Thermal magnetization of the spin-½ anisotropic XY model in a field on the CdSO₄ net with two types of bond at T = 6

The infinite CdSO₄ net has sites A and B in each cell (x,y,z). With a bare letter meaning cell 0, the bonds of type 1 are the translates of A–B and A–B(0,0,−1); those of type 2 are the translates of A–A(0,1,0) and B–B(1,0,0). Each site has Pauli matrices X, Y, Z, and H is the sum of −2 XᵢXⱼ − YᵢYⱼ over bonds of type 1, XᵢXⱼ + (1/2) YᵢYⱼ over bonds of type 2 and −Zᵢ over sites. Bound ⟨Z₁⟩, where spin 1 is on A, in any equilibrium state at temperature T = 6 that has all of H's symmetries.

Bounds are rounded outwards (lower ones down, upper ones up), unless marked "about". Gaps come from the printed numbers.

In equilibrium no local operator a can lower the free energy, which gives the energy–entropy balance ⟨a†[H,a]⟩/T ≥ ⟨a†a⟩ ln(⟨a†a⟩/⟨aa†⟩). The right side is convex, and so at least its tangent (1 + t)⟨a†a⟩ − c⟨aa†⟩ whenever c ≥ eᵗ.

Number the nearby sites 2 = B, 3 = B(0,0,−1), 4 = A(0,1,0), 5 = A(0,−1,0), 6 = A(0,0,1), 7 = B(1,0,0), 8 = B(−1,0,0). Then [H, X₁] = 2iZ₁Y₂ + 2iZ₁Y₃ − iZ₁Y₄ − iZ₁Y₅ − 2iY₁ and [H, Z₁] = 4iY₁X₂ − 2iX₁Y₂ + 4iY₁X₃ − 2iX₁Y₃ − 2iY₁X₄ − 2iY₁X₅ + iX₁Y₄ + iX₁Y₅, and so on. Symmetry, with complex conjugation, reduces the averages needed below to m₁ = ⟨Z₁⟩, m₂ = ⟨X₁X₂⟩, m₃ = ⟨Y₁Y₂⟩, m₄ = ⟨Z₁Z₂⟩, m₅ = ⟨Y₁Y₄⟩, m₆ = ⟨Z₁Y₂Y₃⟩, m₇ = ⟨Z₁Y₂Y₄⟩, m₈ = ⟨X₁X₄⟩, m₉ = ⟨Z₁X₂X₃⟩ and m₁₀ = ⟨Z₁X₂X₄⟩. Each inequality is scaled to whole numbers.

For a lower bound:
a = X₂ + iY₂ + X₁ + iY₁ has ⟨a†a⟩ = 4 − 4m₁ + 2m₂ + 2m₃, ⟨aa†⟩ = 4 + 4m₁ + 2m₂ + 2m₃ and ⟨a†[H,a]⟩ = −8 + 20m₁ + 12m₂ + 4m₃ − 12m₄ − 4m₅ + 4m₆ − 4m₇ − 8m₈ + 8m₉ − 8m₁₀, and with t = 1/4, c = 9/7 gives −50 + 566m₁ + 87m₂ + 31m₃ − 84m₄ − 28m₅ + 28m₆ − 28m₇ − 56m₈ + 56m₉ − 56m₁₀ ≥ 0.
a = X₂ + iY₂ − X₁ − iY₁ has ⟨a†a⟩ = 4 − 4m₁ − 2m₂ − 2m₃, ⟨aa†⟩ = 4 + 4m₁ − 2m₂ − 2m₃ and ⟨a†[H,a]⟩ = −8 − 4m₁ + 20m₂ + 12m₃ + 12m₄ − 4m₅ − 4m₆ + 4m₇ − 8m₈ − 8m₉ + 8m₁₀, and with t = 1, c = 11/4 gives 10 + 110m₁ + 11m₂ + 3m₃ + 12m₄ − 4m₅ − 4m₆ + 4m₇ − 8m₈ − 8m₉ + 8m₁₀ ≥ 0.
Added with weights 1, 7, these make 20 + 1336m₁ + 164m₂ + 52m₃ − 56m₅ − 112m₈ ≥ 0. As no m exceeds 1 in size, m₁ ≥ −101/334, about −0.302.

For an upper bound:
a = X₂ − iY₂ + X₁ − iY₁ has ⟨a†a⟩ = 4 + 4m₁ + 2m₂ + 2m₃, ⟨aa†⟩ = 4 − 4m₁ + 2m₂ + 2m₃ and ⟨a†[H,a]⟩ = 8 − 4m₁ + 20m₂ + 12m₃ − 12m₄ − 4m₅ − 4m₆ + 4m₇ − 8m₈ − 8m₉ + 8m₁₀, and with t = 1/2, c = 5/3 gives 6 − 40m₁ + 11m₂ + 7m₃ − 6m₄ − 2m₅ − 2m₆ + 2m₇ − 4m₈ − 4m₉ + 4m₁₀ ≥ 0.
a = X₂ − iY₂ − X₁ + iY₁ has ⟨a†a⟩ = 4 + 4m₁ − 2m₂ − 2m₃, ⟨aa†⟩ = 4 − 4m₁ − 2m₂ − 2m₃ and ⟨a†[H,a]⟩ = 8 + 20m₁ + 12m₂ + 4m₃ + 12m₄ − 4m₅ + 4m₆ − 4m₇ − 8m₈ + 8m₉ − 8m₁₀, and with t = 3/2, c = 9/2 gives 14 − 37m₁ − 3m₂ − 5m₃ + 3m₄ − m₅ + m₆ − m₇ − 2m₈ + 2m₉ − 2m₁₀ ≥ 0.
Added with weights 1, 2, these make 34 − 114m₁ + 5m₂ − 3m₃ − 4m₅ − 8m₈ ≥ 0. As no m exceeds 1 in size, m₁ ≤ 9/19, about 0.474.

Imposing this for every a on k connected sites, at 12 equally spaced t up to ±1.375, with stationarity and positive density matrices on k + 1 sites, is a semidefinite program. Gaps are relative to the last interval's midpoint, 0.135.
k | shapes of k sites | unknown averages | m₁ ≥ | m₁ ≤ | gap | time
1 | 1 | 7 | −0.254 | 0.430 | 507% | 0.1 s
2 | 2 | 33 | −0.036 | 0.301 | 250% | 0.3 s
3 | 3 | 274 | 0.020 | 0.249 | 170% | 7 s

At k = 3, the range is [−0.972, 0.972] without the balance inequalities, [−0.044, 0.421] with only the negative t, [0.018, 0.249] with only the positive t, and [0.015, 0.253] with four t up to ±1.125. Leaving out stationarity gives [0.015, 0.253]. At other temperatures, with the t spaced to suit, it is [0.034, 0.048] at T = 24, [0.050, 0.110] at T = 12, [−0.078, 0.433] at T = 3 and [−0.140, 0.561] at T = 3/2.